A few dressed operators in place of all of T1 and T2: 10 electrons in 8 orbitals of the molecule C=NN1CC1

The molecule C₃H₆N₂ (SMILES C=NN1CC1, with its heavy atoms numbered from the left). Bond lengths in Å: C1–N2 1.26; C1–H6 1.09; C1–H7 1.08. We keep 10 electrons in 8 localized RHF/6-31G orbitals, and freeze the other 28. Filled in the mean field: 1 = σ(C1–H6), 2 = σ(C1–H7), 3 = sp(N2), 4 = sp(N3), 5 = π(C1–N2). Empty: 6 = π*(C1–N2), 7 = σ*(C1–H6), 8 = σ*(C1–H7).

H = Σ h_pq E_pq + ½ Σ (pq|rs)(E_pq E_rs − δ_qr E_ps), where E_pq = a_p†a_q + b_p†b_q, and a and b annihilate up and down electrons. Our bounds are for this finite model, defined by these rounded integrals, with h_pq = h_qp, (pq|rs) = (qp|rs) = (rs|pq) and all others zero. Repulsion integrals under 15 were replaced by their mean field. All energies are in millihartree.
h11 = −3848, h22 = −3859, h33 = −3888, h44 = −3181, h55 = −3866, h66 = −3643, h77 = −2990, h88 = −2954, h12 = −139, h13 = 61, h14 = 1, h15 = 3, h17 = −425, h18 = −64, h23 = −38, h24 = −1, h25 = −4, h27 = −25, h28 = −456, h34 = −14, h35 = 5, h37 = −42, h38 = 2, h45 = −73, h46 = 176, h56 = 75, h67 = −2, h68 = 9, h78 = 35
(11|11) = 691, (11|22) = 404, (11|33) = 255, (11|44) = 209, (11|55) = 373, (11|66) = 396, (11|77) = 640, (11|88) = 407, (22|22) = 698, (22|33) = 280, (22|44) = 182, (22|55) = 381, (22|66) = 400, (22|77) = 412, (22|88) = 645, (33|33) = 767, (33|44) = 304, (33|55) = 468, (33|66) = 489, (33|77) = 270, (33|88) = 279, (44|44) = 726, (44|55) = 273, (44|66) = 300, (44|77) = 206, (44|88) = 185, (55|55) = 492, (55|66) = 498, (55|77) = 374, (55|88) = 375, (66|66) = 526, (66|77) = 397, (66|88) = 394, (77|77) = 641, (77|88) = 414, (88|88) = 647
(12|12) = 16, (15|15) = 19, (16|16) = 26, (17|17) = 157, (18|18) = 21, (25|25) = 19, (26|26) = 25, (27|27) = 21, (28|28) = 158, (35|35) = 34, (36|36) = 42, (46|46) = 31, (56|56) = 155, (67|67) = 17, (68|68) = 17, (78|78) = 21
(11|12) = 17, (11|27) = 30, (11|28) = 98, (11|37) = −35, (11|45) = −19, (11|46) = −37, (11|56) = 104, (22|12) = 15, (22|17) = 98, (22|18) = 32, (22|38) = 18, (22|45) = −21, (22|46) = −43, (22|56) = 101, (33|17) = 44, (33|27) = −18, (33|28) = 36, (33|37) = 67, (33|38) = −38, (33|45) = 32, (33|46) = −31, (33|56) = −166, (33|78) = −27, (44|28) = 25, (44|46) = 99, (44|56) = −55, (55|17) = 78, (55|28) = 76, (55|37) = 15, (55|46) = −42, (55|56) = −37, (55|78) = −22, (66|17) = 87, (66|28) = 86, (66|37) = 18, (66|46) = −40, (66|56) = −36, (66|78) = −19, (77|27) = 23, (77|28) = 102, (77|37) = −33, (77|45) = −17, (77|46) = −37, (77|56) = 95, (88|17) = 102, (88|18) = 25, (88|38) = 21, (88|45) = −19, (88|46) = −41, (88|56) = 95
(12|18) = 15, (12|27) = 15, (13|17) = −15, (15|16) = 22, (15|67) = 15, (16|57) = 15, (16|67) = 18, (17|28) = 41, (17|56) = 33, (18|78) = 17, (25|26) = 21, (25|68) = 15, (26|58) = 15, (26|68) = 18, (27|78) = 17, (28|56) = 34, (35|36) = −36, (37|56) = −30, (38|56) = 17, (45|56) = −30

Can we bound the energy E of the lowest singlet to within 1.5 with a few well-chosen sums of cubic operators? The variational 2-RDM (two-electron reduced density matrix) lower bound, or bootstrap, is a semidefinite program. Its unknowns are the one- and two-body moments (expectation values), and it minimizes ⟨H⟩ under conditions that the true state meets. The moments that it finds, the minimizer, need not be those of any state. They can be taken real, and averaged over spin rotations. We start with the sum rules ⟨N⟩ = 10, ⟨E_pq N⟩ = 10⟨E_pq⟩ and ⟨S²⟩ = 0, and with ⟨O†O⟩ ≥ 0 for every O that removes two electrons (the P condition), adds two (Q) or moves one (G). The three-index conditions T1 and T2 are large, so we impose them only on a few chosen operators, such as eigenvectors of their matrices at the current minimizer. Each can give a separate inequality, or a row of a small matrix, which covers their combinations too. At each step we try further conditions, shortlist them by their results, and from that list keep the cheapest that meets the target, or else the cheapest that gains at least three quarters as much as the best.

For orbital 1, say, α1 = a1†a1, β1 = b1†b1, α1′ = 1 − α1, n1 = E11, m1 = 2 − n1, S1 is its spin, and z1 projects on zero occupation. A configuration lists the number of electrons in each orbital. The upper bound comes from a trial state, here the lowest singlet eigenvector, at −21640.78. Its main configurations, with their weights rounded down, are 22222000 93.8%, 22220200 3.7%, 20222002 0.71%, 02222020 0.70%, 21221101 0.15%, 12221110 0.14%. Numbers are computed in floating point unless they are called proved. Proved bounds are rounded outwards. Unproved energies and gains can be off by 1 in their last digit, as we round them so that they add up. Working uses the printed numbers, an expectation value given without working uses the unrounded moments, and a 0 may be a small number rounded.

Step 1. P, Q and G give −21648.47, which leaves a gap of 7.69. We show a few of the moments, rounded, in units of 10⁻⁴. We mostly pick ones that differ a lot from the trial state's, or that a test below depends on.
moment | meaning | trial state | minimizer
z2 | σ(C1–H7) empty | 78 | 104
n6n7 | electrons in π*(C1–N2) times electrons in σ*(C1–H6) | 43 | 182
n6n8 | electrons in π*(C1–N2) times electrons in σ*(C1–H7) | 35 | 171
n7n8 | electrons in σ*(C1–H6) times electrons in σ*(C1–H7) | 14 | 124
E71² | a pair from σ(C1–H6) to σ*(C1–H6) | −1721 | −1887
E82² | a pair from σ(C1–H7) to σ*(C1–H7) | −1727 | −1892
E52E86 | electrons from σ(C1–H7) to π(C1–N2) and from π*(C1–N2) to σ*(C1–H7) | −225 | −363
Against the trial state, the minimizer changes the terms of H that move no electrons by +9.2. Among the others, it saves most on moving a pair from σ(C1–H7) to σ*(C1–H7) (−2.6), then a pair from σ(C1–H6) to σ*(C1–H6) (−2.6), then two electrons from sp(N2) and π(C1–N2) to π*(C1–N2) and σ*(C1–H6) (−1.8).
With K = n6 + n7 + n8 electrons excited, ⟨K(K − 1)⟩/⟨K⟩ would be 1 for double excitations alone. It is 1.05 in the trial state and 1.63 in the minimizer, whose excitations come in larger bunches.

Erdahl's T1 condition is ⟨O†O + OO†⟩ ≥ 0 for any sum O of products of three annihilators. The three-body terms cancel. T2 is like T1, but for products of a creator followed by two annihilators.
We count one eigenvector for each spin multiplet, and mark the quartets with a star. T1's lowest eigenvalues are −43, −39, −35, −35, −35, −34, −33, −32, −32, −29, −28, −25. T2's lowest eigenvalues are −74, −71, −71, −67, −67, −62, −61, −61, −60, −60, −58, −58. The lowest eigenvector of T2 begins 0.45 a5†b5a5 + 0.32 a2†a5b2 + 0.30 a1†a5b1 − 0.24 a2†b5a2 − 0.23 a1†b5a1. These terms carry 51% of its weight, and on their own give ⟨O†O + OO†⟩ = 104, so the small terms are what makes it negative.

To find the numbered tests, we scan thousands of simple three-index inequalities at the minimizer, and pick a few that it breaks, favouring short ones with a large estimated gain.

(1) This tests the amplitude for moving two electrons from σ(C1–H7) and π*(C1–N2) to π(C1–N2) and σ*(C1–H7) with the T2 operators u = b2†a2a8, v = b2†a5a6 and w = b5†a2a6, writing (u,v) for ⟨u†v + vu†⟩.
(u,u) = ⟨α2β2′α8 + α2′β2α8′⟩ = ⟨α2′ − α2′β2′ − α2′α8 + β2′α8⟩ = 108 − 104 − 107 + 105 = 2
(v,v) = ⟨β2′α5α6 + β2α5′α6′⟩ = ⟨α5′ − β2′α5′ + β2′α6 − α5′α6⟩ = 433 − 37 + 41 − 433 = 4
(w,w) = ⟨α2β5′α6 + α2′β5α6′⟩ = ⟨α2′ − α2′β5′ − α2′α6 + β5′α6⟩ = 108 − 37 − 37 + 423 = 457
(u,v) = ⟨a2†a8†a6a5⟩ = 0
(u,w) = ⟨−a8†b5†b2a6⟩ = 100
(v,w) = ⟨−a5†b5†b2a2⟩ = −32
For O = 6u − v − w, (O,O) = 36(2) + 4 + 457 − 12(0) − 12(100) + 2(−32) = −731, which is impossible. The trial state gives 108.

T2′ extends T2 by letting each of its two squares add its own single annihilators, on any of the same orbitals, to O. Three sets in braces give the orbitals for each of O's three factors. Eigenvectors halfway to the trial state are taken at the mean of its moments and the minimizer's. Hastings's perturbative operators are [T, a_p] for empty p and [T†, a_p] for filled p, where T = ½ Σ (pi|qj) E_pi E_qj/(ε_i + ε_j − ε_p − ε_q), over filled i, j and empty p, q, has the double excitations of first-order perturbation theory, and ε is the diagonal of the Fock matrix.
A condition's cost is its number of Lagrange multipliers: one for an equation or inequality, and r(r + 1)/2 for each spin block with r rows, which makes 6304 for P, Q and G. Its gain is the rise in the bound when we add it and solve again.
To search for good orbitals for a type of condition, we estimate the gains of many choices, solve with up to three of the most promising, and list the best. Other candidates may just take the orbitals of a numbered test. In all we solve with 13 conditions, and list 12.
condition | cost | gain
lowest T1 eigenvector | 1 | 0.81
(1) with any coefficients | 6 | 1.09
10 lowest T1 eigenvectors as separate inequalities | 10 | 1.99
10 lowest T2 eigenvectors as separate inequalities | 10 | 2.24
20 lowest T1 eigenvectors as separate inequalities | 20 | 2.15
10 lowest T2 eigenvectors halfway to the trial state as one matrix | 46 | 3.03
10 lowest T1 eigenvectors as one matrix | 55 | 2.57
10 lowest T2 eigenvectors as one matrix | 55 | 2.56
T2 on {1,5,6}†{1}{6,7} | 99 | 1.07
20 lowest T2 eigenvectors as one matrix | 191 | 3.26
T2′ on the commutators [H, a_p] | 300 | 0.00
T2′ on the perturbative operators | 300 | 1.35
We keep the 10 lowest T2 eigenvectors halfway to the trial state as one matrix, and the gap falls to 4.66.

Step 2.
moment | meaning | trial state | minimizer
m1n6 | holes in σ(C1–H6) times electrons in π*(C1–N2) | 38 | 131
m2n7 | holes in σ(C1–H7) times electrons in σ*(C1–H6) | 18 | 78
n6n7 | electrons in π*(C1–N2) times electrons in σ*(C1–H6) | 43 | 148
S7·S8 | spin correlation of σ*(C1–H6) and σ*(C1–H7) | 0 | 20
E73E65 | electrons from sp(N2) to σ*(C1–H6) and from π(C1–N2) to π*(C1–N2) | 675 | 1083
⟨K(K − 1)⟩/⟨K⟩ is 1.43, against 1.05 in the trial state.

T1's lowest eigenvalues are −33, −30, −28, −27, −25, −22, −20, −19, −19*, −19, −18, −18*. T2's lowest eigenvalues are −61, −52, −47, −46, −45, −44, −42, −42, −41, −40, −39, −39. The lowest eigenvector of T2 begins 0.42 b5†b6b5 + 0.38 a6†b6a6 − 0.24 b5†b8b2 + 0.21 a5†b6a5 − 0.21 a5†b8a2. These terms carry 47% of its weight, and on their own give ⟨O†O + OO†⟩ = 3890.

(2) This tests the amplitude for moving two electrons from σ(C1–H6) and σ*(C1–H6) to σ(C1–H7) and σ*(C1–H7) with the T1 operators u = a1a7b7, v = a2a7b8 and w = a2b7a8.
(u,u) = ⟨α1α7β7 + α1′α7′β7′⟩ = ⟨α1′ − α1′α7 − α1′β7 + α7β7⟩ = 101 − 94 − 91 + 85 = 1
(v,v) = ⟨α2α7β8 + α2′α7′β8′⟩ = ⟨α2′ − α2′α7 − α2′β8 + α7β8⟩ = 103 − 20 − 92 + 16 = 7
(w,w) = ⟨α2β7α8 + α2′β7′α8′⟩ = ⟨α2′ − α2′β7 − α2′α8 + β7α8⟩ = 103 − 19 − 96 + 16 = 4
(u,v) = ⟨a2†b8†b7a1⟩ = −7
(u,w) = ⟨−a2†a8†a7a1⟩ = 3
(v,w) = ⟨−a7†b8†b7a8⟩ = 13
For O = u + v − w, (O,O) = 1 + 7 + 4 + 2(−7) − 2(3) − 2(13) = −34, which is impossible. The trial state gives 16.7. Mixing in 34/50.7 ≈ 67% of the trial state would repair it, so alone it can close at most that much of the gap.

We solve with 11 conditions, and list 10.
condition | cost | gain
(2) alone | 1 | 0.10
10 lowest T1 eigenvectors as separate inequalities | 10 | 0.83
10 lowest T2 eigenvectors as separate inequalities | 10 | 0.95
20 lowest T1 eigenvectors as separate inequalities | 20 | 1.00
10 lowest T1 eigenvectors halfway to the trial state as one matrix | 39 | 1.36
10 lowest T1 eigenvectors as one matrix | 46 | 0.91
10 lowest T2 eigenvectors as one matrix | 55 | 1.07
10 lowest T2 eigenvectors halfway to the trial state as one matrix | 55 | 1.51
10 lowest T2 eigenvectors in one matrix with those kept | 191 | 1.34
T2 on {1,2,3,5,7}†{8}{1,2} | 265 | 0.39
We keep the 10 lowest T1 eigenvectors halfway to the trial state as one matrix, and the gap falls to 3.30.

Step 3.
moment | meaning | trial state | minimizer
m1m5 | holes in σ(C1–H6) times holes in π(C1–N2) | 29 | 92
m1n6 | holes in σ(C1–H6) times electrons in π*(C1–N2) | 38 | 115
m2m5 | holes in σ(C1–H7) times holes in π(C1–N2) | 30 | 73
n6n8 | electrons in π*(C1–N2) times electrons in σ*(C1–H7) | 35 | 107
E73E65 | electrons from sp(N2) to σ*(C1–H6) and from π(C1–N2) to π*(C1–N2) | 675 | 934
⟨K(K − 1)⟩/⟨K⟩ is 1.33, against 1.05 in the trial state.

T1's lowest eigenvalues are −23, −21, −21, −19, −18, −16, −14, −13, −11*, −11, −9.5, −9.2. T2's lowest eigenvalues are −35, −33, −32, −31, −30, −29, −29, −27, −27, −26, −26, −25. The lowest eigenvector of T2 begins 0.41 b5†b6b5 + 0.33 a5†a6b5 + 0.28 a6†b6a5 + 0.22 a6†b6a6 − 0.21 a5†b5a5. These terms carry 45% of its weight, and on their own give ⟨O†O + OO†⟩ = 2081.

(3) This tests the amplitude for moving two electrons from σ(C1–H6) and σ*(C1–H6) to σ(C1–H7) and σ*(C1–H7) with the T2 operators u = b5†a1b7 and v = b5†a2b8.
(u,u) = ⟨α1β5′β7 + α1′β5β7′⟩ = ⟨α1′ − α1′β5′ − α1′β7 + β5′β7⟩ = 98 − 30 − 87 + 19 = 0
(v,v) = ⟨α2β5′β8 + α2′β5β8′⟩ = ⟨α2′ − α2′β5′ − α2′β8 + β5′β8⟩ = 101 − 27 − 87 + 18 = 5
(u,v) = ⟨a2†b8†b7a1⟩ = −7
For O = u + v, (O,O) = 0 + 5 + 2(−7) = −9, which is impossible. The trial state gives 15.9.

We solve with 12 conditions, and list 11.
condition | cost | gain
lowest T1 eigenvector | 1 | 0.12
(3) with any coefficients | 3 | 0.05
10 lowest T1 eigenvectors as separate inequalities | 10 | 0.25
10 lowest T2 eigenvectors as separate inequalities | 10 | 0.35
20 lowest T2 eigenvectors as separate inequalities | 20 | 0.43
10 lowest T1 eigenvectors as one matrix | 46 | 0.33
10 lowest T2 eigenvectors as one matrix | 55 | 0.44
10 lowest T1 eigenvectors in one matrix with those kept | 159 | 0.48
10 lowest T2 eigenvectors in one matrix with those kept | 191 | 0.58
T2 on {6,7,8}†{8}{1,2,6} | 216 | 0.13
T2′ on the perturbative operators | 300 | 0.24
We keep the 10 lowest T2 eigenvectors as one matrix, and the gap falls to 2.86.

Step 4.
moment | meaning | trial state | minimizer
n6 | electrons in π*(C1–N2) | 865 | 920
m2n8 | holes in σ(C1–H7) times electrons in σ*(C1–H7) | 329 | 354
n7n8 | electrons in σ*(C1–H6) times electrons in σ*(C1–H7) | 14 | 58
E21² | a pair from σ(C1–H6) to σ(C1–H7) | 31 | 50
E73E65 | electrons from sp(N2) to σ*(C1–H6) and from π(C1–N2) to π*(C1–N2) | 675 | 837
Against the trial state, the minimizer changes the terms of H that move no electrons by +3.11. Among the others, it saves most on moving two electrons from sp(N2) and π(C1–N2) to π*(C1–N2) and σ*(C1–H6) (−0.97), then a pair from σ(C1–H6) to σ*(C1–H6) (−0.68), then a pair from σ(C1–H7) to σ*(C1–H7) (−0.68).

T1's lowest eigenvalues are −13, −13, −11, −9.5, −9.4, −8.6, −8.2, −6.8, −6.0, −5.9*, −5.5, −5.3. T2's lowest eigenvalues are −22, −20, −19, −19, −18, −18, −17, −16, −16, −15, −15, −15*. The lowest eigenvector of T2 begins 0.44 a7†b7a6 − 0.35 a8†b8a6 − 0.23 a7†a7b6 + 0.22 a8†b8a7 + 0.21 b7†b7b6. These terms carry 46% of its weight, and on their own give ⟨O†O + OO†⟩ = 8.

(4) This tests the amplitude for moving a pair from σ(C1–H6) to σ(C1–H7) with the T1 operators u = a2b2a8, v = a1b1a8 and w = a5b5a8.
(u,u) = ⟨α2β2α8 + α2′β2′α8′⟩ = ⟨α8 + α2′β2′ − α2′α8 − β2′α8⟩ = 95 + 83 − 91 − 85 = 2
(v,v) = ⟨α1β1α8 + α1′β1′α8′⟩ = ⟨α8 + α1′β1′ − α1′α8 − β1′α8⟩ = 95 + 83 − 10 − 14 = 154
(w,w) = ⟨α5β5α8 + α5′β5′α8′⟩ = ⟨α8 + α5′β5′ − α5′α8 − β5′α8⟩ = 95 + 389 − 12 − 10 = 462
(u,v) = ⟨a2†b2†b1a1⟩ = 25
(u,w) = ⟨a5†b5†b2a2⟩ = 25
(v,w) = ⟨a5†b5†b1a1⟩ = 22
For O = 20u − 3v − w, (O,O) = 400(2) + 9(154) + 462 − 120(25) − 40(25) + 6(22) = −1220, which is impossible. The trial state gives 1363. So alone it can close at most 1220/2583 ≈ 47% of the gap.

condition | cost | gain
(4) alone | 1 | 0.02
10 lowest T1 eigenvectors as separate inequalities | 10 | 0.18
10 lowest T2 eigenvectors as separate inequalities | 10 | 0.30
20 lowest T1 eigenvectors as separate inequalities | 20 | 0.21
10 lowest T2 eigenvectors halfway to the trial state as one matrix | 39 | 0.57
10 lowest T1 eigenvectors as one matrix | 46 | 0.24
10 lowest T2 eigenvectors as one matrix | 55 | 0.40
10 lowest T1 eigenvectors in one matrix with those kept | 159 | 0.36
T2 on {7,8}†{1,2}{7,8} | 172 | 0.08
10 lowest T2 eigenvectors in one matrix with those kept | 436 | 0.70
We keep the 10 lowest T2 eigenvectors halfway to the trial state as one matrix, and the gap falls to 2.29.

Step 5. The unit is now 10⁻⁵.
moment | meaning | trial state | minimizer
z2 | σ(C1–H7) empty | 778 | 836
m1m2 | holes in σ(C1–H6) times holes in σ(C1–H7) | 149 | 434
n6n8 | electrons in π*(C1–N2) times electrons in σ*(C1–H7) | 350 | 677
S2·S8 | spin correlation of σ(C1–H7) and σ*(C1–H7) | −84 | −104
E65² | a pair from π(C1–N2) to π*(C1–N2) | −38054 | −38681

T1's lowest eigenvalues are −121, −97, −94, −92, −86, −80, −64, −61, −52, −45, −41, −41*. T2's lowest eigenvalues are −197, −185, −178, −164, −155, −149, −141, −133, −133*, −129, −126, −126*. The lowest eigenvector of T2 begins 0.42 b6†b7b1 + 0.27 a1†a2b1 + 0.26 a6†a7b1 + 0.25 a1†a6b1 − 0.23 a2†a7b1. These terms carry 43% of its weight, and on their own give ⟨O†O + OO†⟩ = 22.

(5) This tests the amplitude for moving two electrons from σ(C1–H7) and π*(C1–N2) to π(C1–N2) and σ*(C1–H7) with the T2 operators u = b2†a2a8, v = b2†a1a7 and w = b5†a2a6.
(u,u) = ⟨α2β2′α8 + α2′β2α8′⟩ = ⟨α2′ − α2′β2′ − α2′α8 + β2′α8⟩ = 934 − 836 − 911 + 842 = 29
(v,v) = ⟨α1β2′α7 + α1′β2α7′⟩ = ⟨α1′ − α1′β2′ − α1′α7 + β2′α7⟩ = 920 − 98 − 905 + 92 = 9
(w,w) = ⟨α2β5′α6 + α2′β5α6′⟩ = ⟨α2′ − α2′β5′ − α2′α6 + β5′α6⟩ = 934 − 112 − 157 + 4044 = 4709
(u,v) = ⟨a2†a8†a7a1⟩ = 11
(u,w) = ⟨−a8†b5†b2a6⟩ = 487
(v,w) = 0
For O = 9u − 3v − w, (O,O) = 81(29) + 9(9) + 4709 − 54(11) − 18(487) + 6(0) = −2221, which is impossible. The trial state gives 2173. So alone it can close at most 2221/4394 ≈ 51% of the gap.

We solve with 11 conditions, and list 10.
condition | cost | gain
lowest T2 eigenvector | 1 | 0.13
(5) alone | 1 | 0.03
10 lowest T1 eigenvectors as separate inequalities | 10 | 0.20
10 lowest T2 eigenvectors as separate inequalities | 10 | 0.24
10 lowest T1 eigenvectors halfway to the trial state as one matrix | 39 | 0.36
10 lowest T2 eigenvectors as one matrix | 46 | 0.29
10 lowest T1 eigenvectors as one matrix | 55 | 0.31
T1 on {7,8}{1,2,7}{1,7,8} | 146 | 0.05
10 lowest T1 eigenvectors in one matrix with those kept | 174 | 0.43
10 lowest T2 eigenvectors in one matrix with those kept | 676 | 0.70
We keep the 10 lowest T2 eigenvectors in one matrix with those kept, and the gap falls to 1.59.

Step 6. The unit is now 10⁻⁴.
moment | meaning | trial state | minimizer
m2n8 | holes in σ(C1–H7) times electrons in σ*(C1–H7) | 329 | 346
m3n8 | holes in sp(N2) times electrons in σ*(C1–H7) | 5 | 24
n6n8 | electrons in π*(C1–N2) times electrons in σ*(C1–H7) | 35 | 50
S5·S6 | spin correlation of π(C1–N2) and π*(C1–N2) | −13 | −20
E73E65 | electrons from sp(N2) to σ*(C1–H6) and from π(C1–N2) to π*(C1–N2) | 675 | 772

T1's lowest eigenvalues are −6.9, −5.9, −5.5, −5.1, −4.9, −4.3, −3.3, −3.0, −2.9*, −2.8, −2.5*, −2.3. T2's lowest eigenvalues are −10, −10, −9.4, −9.1, −8.7, −8.6, −8.0, −7.8, −7.7, −7.5, −7.2, −7.1. The lowest eigenvector of T2 begins 0.30 b7†b8b2 + 0.27 a7†a8b2 + 0.24 a8†a8b2 + 0.21 a2†b2a2 + 0.20 a1†b8a2. These terms carry 30% of its weight, and on their own give ⟨O†O + OO†⟩ = 443.

(6) This tests the amplitude for moving an electron from π(C1–N2) to π*(C1–N2) with the T2 operators u = b6†a2a8, v = b5†a2a8 and w = b2†a5a8.
(u,u) = ⟨α2β6′α8 + α2′β6α8′⟩ = ⟨α8 + α2′β6 − α2′α8 − β6α8⟩ = 94 + 13 − 90 − 17 = 0
(v,v) = ⟨α2β5′α8 + α2′β5α8′⟩ = ⟨α2′ − α2′β5′ − α2′α8 + β5′α8⟩ = 94 − 11 − 90 + 9 = 2
(w,w) = ⟨β2′α5α8 + β2α5′α8′⟩ = ⟨α5′ − β2′α5′ + β2′α8 − α5′α8⟩ = 409 − 11 + 83 − 8 = 473
(u,v) = ⟨b6†b5α2′ − b6†b5α8⟩ = 1 − (−1) = 2
(u,w) = ⟨−a5†b6†b2a2⟩ = 1
(v,w) = ⟨−a5†b5†b2a2⟩ = −27
For O = 17u − 16v − w, (O,O) = 289(0) + 256(2) + 473 − 544(2) − 34(1) + 32(−27) = −1001, which is impossible. The trial state gives 1544.

We solve with 11 conditions, and list 10.
condition | cost | gain
(6) with any coefficients | 6 | 0.01
10 lowest T1 eigenvectors as separate inequalities | 10 | 0.16
10 lowest T2 eigenvectors as separate inequalities | 10 | 0.15
19 lowest T1 eigenvectors as separate inequalities | 19 | 0.16
20 lowest T2 eigenvectors as separate inequalities | 20 | 0.21
10 lowest T1 eigenvectors as one matrix | 46 | 0.22
10 lowest T2 eigenvectors as one matrix | 55 | 0.20
10 lowest T1 eigenvectors in one matrix with those kept | 159 | 0.28
T1 on {2,8}{1,2,8}{1,5,6} | 281 | 0.02
10 lowest T2 eigenvectors in one matrix with those kept | 1091 | 0.31
We keep the 10 lowest T1 eigenvectors as separate inequalities, and the gap falls to 1.43.

These six additions cost 865, and meet the target. Leaving out each addition in turn would lose 0.00, 0.60, 0.00, 0.00, 0.82 and 0.16. So step 3's addition, the costliest that the target can spare, could now be dropped, which would save 55 and leave a gap of 1.43. For comparison, P, Q and G would leave 1.65 with all of T1 at a cost of 15792, or 0.09 with all of T2′ at a cost of 164856.

For the conditions that we kept, the Lagrange multipliers write H as a constant plus terms with nonnegative expectation values (a sum-of-squares certificate, too long to print). Rounding them and the trial state, checking in exact arithmetic and rounding the result outwards proves −21642.22 ≤ E ≤ −21640.78.
Evaluating the certificate in the trial state shows where the remaining gap is, rounded so as to add up: 0.02 in P, 0.13 in Q, 0.46 in G, 0.22 in step 2's addition, 0.49 in step 5's addition and 0.11 in step 6's addition. The other conditions have under 0.01 each.